Ising chain, with J₁, J₃, J₄, K and h

An infinite chain has spins σ = ±1. The energy is the sum over i of w = J₁σᵢ₋₁σᵢ + J₃σᵢ₋₃σᵢ + J₄σᵢ₋₄σᵢ + Kσᵢ₋₄σᵢ₋₂σᵢ − hσᵢ. Bound the least energy per site, E₀, over all sequences, for (J₁, J₃, J₄, K, h) = (3, 2, 2, 1, 9), (−1, 2, 1, −1, 3) and (−2, 2, 2, 1, 4).

A sequence is a walk v → v′ on 16 states, the last four symbols, and w(x) is the cost of appending x. For any function u, u(v′) − u(v) telescopes, so E₀ ≥ min [w + u(v′) − u(v)] over all steps. Any cycle's mean cost is an upper bound, and the best u reaches the minimum mean cycle.

For (3, 2, 2, 1, 9), no step is cheaper than appending + to −−+−, so E₀ ≥ −3 − 2 − 2 − 1 − 9 = −17. Let fₖ(v) = min [w + fₖ₋₁(v′)], with f₀ = 0, be the least cost of k steps from v.

v | w(+) | w(−) | f₁ | f₂ | f₃ | f₄ | f₅ | f₆
++++ | −1 | 1 | −1 | −6 | −9 | −14 | −21 | −26
+++− | −7 | 7 | −7 | −10 | −15 | −22 | −27 | −32
++−+ | −3 | 3 | −3 | −8 | −15 | −18 | −25 | −26
++−− | −9 | 9 | −9 | −16 | −27 | −34 | −35 | −40
+−++ | −5 | 5 | −5 | −12 | −13 | −18 | −23 | −26
+−+− | −11 | 11 | −11 | −16 | −21 | −28 | −29 | −34
+−−+ | −7 | 7 | −7 | −18 | −25 | −26 | −31 | −34
+−−− | −13 | 13 | −13 | −22 | −33 | −40 | −41 | −46
−+++ | −7 | 7 | −7 | −8 | −13 | −16 | −21 | −28
−++− | −13 | 13 | −13 | −16 | −21 | −28 | −31 | −38
−+−+ | −5 | 5 | −5 | −10 | −17 | −18 | −23 | −28
−+−− | −11 | 11 | −11 | −18 | −29 | −36 | −37 | −42
−−++ | −11 | 11 | −11 | −18 | −19 | −24 | −27 | −32
−−+− | −17 | 17 | −17 | −22 | −27 | −34 | −35 | −40
−−−+ | −9 | 9 | −9 | −20 | −27 | −28 | −33 | −36
−−−− | −15 | 15 | −15 | −24 | −35 | −42 | −43 | −48

Cutting the walk into free pieces of k steps gives E₀ ≥ min fₖ/k = −17, −12, −35/3, −21/2, −43/5, −8. Karp's algorithm finds the cycle (++++−+−), which gives E₀ ≤ −31/7, leaving gaps of 65%, 39%, 37%, 31%, 21%, 18%. Gaps are relative to the full range of the energy per site, from the minimum to the maximum mean cycle, 136/7. Take u = min [fₖ + (31/7)k] over k = 0 to 6. Then no excess Δ = w + u(v′) − u(v) + 31/7 is negative:

v | u | Δ(+) | Δ(−)
++++ | 0 | 24/7 | 0
+++− | −38/7 | 0 | 4/7
++−+ | −20/7 | 8/7 | 0
++−− | −114/7 | 0 | 52/7
+−++ | −22/7 | 0 | 8/7
+−+− | −72/7 | 0 | 52/7
+−−+ | −82/7 | 0 | 48/7
+−−− | −156/7 | 0 | 108/7
−+++ | −18/7 | 0 | 60/7
−++− | −80/7 | 0 | 88/7
−+−+ | −26/7 | 0 | 20/7
−+−− | −128/7 | 0 | 80/7
−−++ | −64/7 | 0 | 92/7
−−+− | −114/7 | 0 | 136/7
−−−+ | −96/7 | 0 | 76/7
−−−− | −170/7 | 0 | 136/7

Δ vanishes along +−+− → −+−+ → +−++ → −+++ → ++++ → +++− → ++−+ → +−+−, which repeats (++++−+−), so E₀ = (3K − J₁ − J₃ − J₄ − 3h)/7 = −31/7. No other cycle ties. A cheapest fault, …(++++−+−) ++++−−++++−+− (++++−+−)…, pays 4/7 on +++− → ++−−. Now vary h ≥ 0 alone. As E₀ is concave, certificates at the crossings and limits (not shown) prove the whole table.

a ground state | E₀ | range
(+−) | −3 | 0 ≤ h ≤ 3
(++−+−) | (−12 − h)/5 | 3 ≤ h ≤ 8
(++++−+−) | (−4 − 3h)/7 | 8 ≤ h ≤ 31/3
(++++−) | (6 − 3h)/5 | 31/3 ≤ h ≤ 17
(+) | 8 − h | h ≥ 17

For (−1, 2, 1, −1, 3), no step is cheaper than appending + to −−−+, so E₀ ≥ −1 − 2 − 1 − 1 − 3 = −8.

v | w(+) | w(−) | f₁ | f₂ | f₃ | f₄ | f₅
++++ | −2 | 2 | −2 | −4 | −6 | −8 | −10
+++− | 0 | 0 | 0 | −2 | −6 | −12 | −18
++−+ | 0 | 0 | 0 | −6 | −8 | −14 | −16
++−− | 2 | −2 | −2 | −4 | −12 | −18 | −20
+−++ | −6 | 6 | −6 | −8 | −10 | −12 | −14
+−+− | −4 | 4 | −4 | −8 | −14 | −16 | −18
+−−+ | −4 | 4 | −4 | −10 | −12 | −14 | −16
+−−− | −2 | 2 | −2 | −10 | −16 | −18 | −20
−+++ | −2 | 2 | −2 | −4 | −6 | −8 | −10
−++− | 0 | 0 | 0 | −2 | −6 | −12 | −18
−+−+ | −4 | 4 | −4 | −10 | −12 | −14 | −16
−+−− | −2 | 2 | −2 | −6 | −12 | −14 | −16
−−++ | −6 | 6 | −6 | −8 | −10 | −12 | −14
−−+− | −4 | 4 | −4 | −8 | −14 | −16 | −18
−−−+ | −8 | 8 | −8 | −14 | −16 | −18 | −20
−−−− | −6 | 6 | −6 | −14 | −20 | −22 | −24

So E₀ ≥ min fₖ/k = −8, −7, −20/3, −11/2, −24/5. Karp's algorithm finds the cycle (+++−−−), which gives E₀ ≤ −8/3, leaving gaps of 62%, 50%, 46%, 33%, 25%. Gaps are relative to the full range, 26/3. Take u = min [fₖ + (8/3)k] over k = 0 to 5. Then no excess Δ = w + u(v′) − u(v) + 8/3 is negative:

v | u | Δ(+) | Δ(−)
++++ | 0 | 2/3 | 0
+++− | −14/3 | 4 | 0
++−+ | −10/3 | 8/3 | 0
++−− | −22/3 | 22/3 | 0
+−++ | −10/3 | 0 | 22/3
+−+− | −6 | 0 | 26/3
+−−+ | −14/3 | 0 | 16/3
+−−− | −8 | 0 | 2/3
−+++ | 0 | 2/3 | 0
−++− | −14/3 | 4 | 0
−+−+ | −14/3 | 0 | 16/3
−+−− | −4 | 0 | 2/3
−−++ | −10/3 | 0 | 22/3
−−+− | −6 | 0 | 26/3
−−−+ | −26/3 | 0 | 40/3
−−−− | −12 | 0 | 26/3

Δ vanishes along +−−− → −−−+ → −−++ → −+++ → +++− → ++−− → +−−−, which repeats (+++−−−), so E₀ = (J₁ − 3J₃ − J₄)/3 = −8/3. No other cycle ties. A cheapest fault, …(+++−−−) ++++−−− (+++−−−)…, pays 2/3 on −+++ → ++++. Now vary h ≥ 0 alone.

a ground state | E₀ | range
(+++−−−−) | (h − 21)/7 | 0 ≤ h ≤ 7/3
(+++−−−) | −8/3 | 7/3 ≤ h ≤ 11/3
(+) | 1 − h | h ≥ 11/3

For (−2, 2, 2, 1, 4), no step is cheaper than appending + to −−++, so E₀ ≥ −2 − 2 − 2 − 1 − 4 = −11.

v | w(+) | w(−) | f₁ | f₂ | f₃ | f₄ | f₅ | f₆
++++ | −1 | 1 | −1 | −2 | −3 | −8 | −19 | −26
+++− | 3 | −3 | −3 | −4 | −9 | −20 | −27 | −34
++−+ | −3 | 3 | −3 | −8 | −15 | −16 | −17 | −22
++−− | 1 | −1 | −1 | −6 | −17 | −24 | −31 | −32
+−++ | −5 | 5 | −5 | −12 | −13 | −14 | −15 | −20
+−+− | −1 | 1 | −1 | −6 | −11 | −18 | −25 | −28
+−−+ | −7 | 7 | −7 | −18 | −25 | −26 | −27 | −28
+−−− | −3 | 3 | −3 | −12 | −23 | −30 | −31 | −32
−+++ | −7 | 7 | −7 | −8 | −9 | −10 | −15 | −26
−++− | −3 | 3 | −3 | −6 | −11 | −18 | −21 | −28
−+−+ | −5 | 5 | −5 | −10 | −17 | −18 | −19 | −20
−+−− | −1 | 1 | −1 | −8 | −19 | −26 | −29 | −30
−−++ | −11 | 11 | −11 | −18 | −19 | −20 | −21 | −26
−−+− | −7 | 7 | −7 | −12 | −17 | −24 | −25 | −26
−−−+ | −9 | 9 | −9 | −20 | −27 | −28 | −29 | −30
−−−− | −5 | 5 | −5 | −14 | −25 | −32 | −33 | −34

So E₀ ≥ min fₖ/k = −11, −10, −9, −8, −33/5, −17/3. Karp's algorithm finds the cycle (++++−−−), which gives E₀ ≤ −33/7, leaving gaps of 65%, 54%, 44%, 34%, 19%, 9.8%. Gaps are relative to the full range, 68/7. Take u = min [fₖ + (33/7)k] over k = 0 to 6. Then no excess Δ = w + u(v′) − u(v) + 33/7 is negative:

v | u | Δ(+) | Δ(−)
++++ | 0 | 26/7 | 0
+++− | −40/7 | 88/7 | 0
++−+ | −6/7 | 0 | 50/7
++−− | −52/7 | 16/7 | 0
+−++ | −18/7 | 0 | 86/7
+−+− | −10/7 | 16/7 | 0
+−−+ | −76/7 | 0 | 122/7
+−−− | −78/7 | 0 | 40/7
−+++ | −16/7 | 0 | 58/7
−++− | 0 | 6/7 | 2/7
−+−+ | −20/7 | 0 | 78/7
−+−− | −50/7 | 0 | 12/7
−−++ | −60/7 | 0 | 170/7
−−+− | −36/7 | 0 | 68/7
−−−+ | −90/7 | 0 | 150/7
−−−− | −92/7 | 0 | 68/7

Δ vanishes along +−−− → −−−+ → −−++ → −+++ → ++++ → +++− → ++−− → +−−−, which repeats (++++−−−), so E₀ = (3J₁ − 5J₃ − 5J₄ − 3K − h)/7 = −33/7. No other cycle ties. A cheapest fault, …(++++−−−) ++++−−++++−−− (++++−−−)…, pays 16/7 on ++−− → +−−+. Now vary J₃ alone.

a ground state | E₀ | range
(+) | J₃ − 3 | J₃ ≤ −1/2
(++++−−) | (−11 − J₃)/3 | −1/2 ≤ J₃ ≤ 1
(++++−−−) | (−23 − 5J₃)/7 | 1 ≤ J₃ ≤ 41/6
(+++−−−) | (−4 − 3J₃)/3 | J₃ ≥ 41/6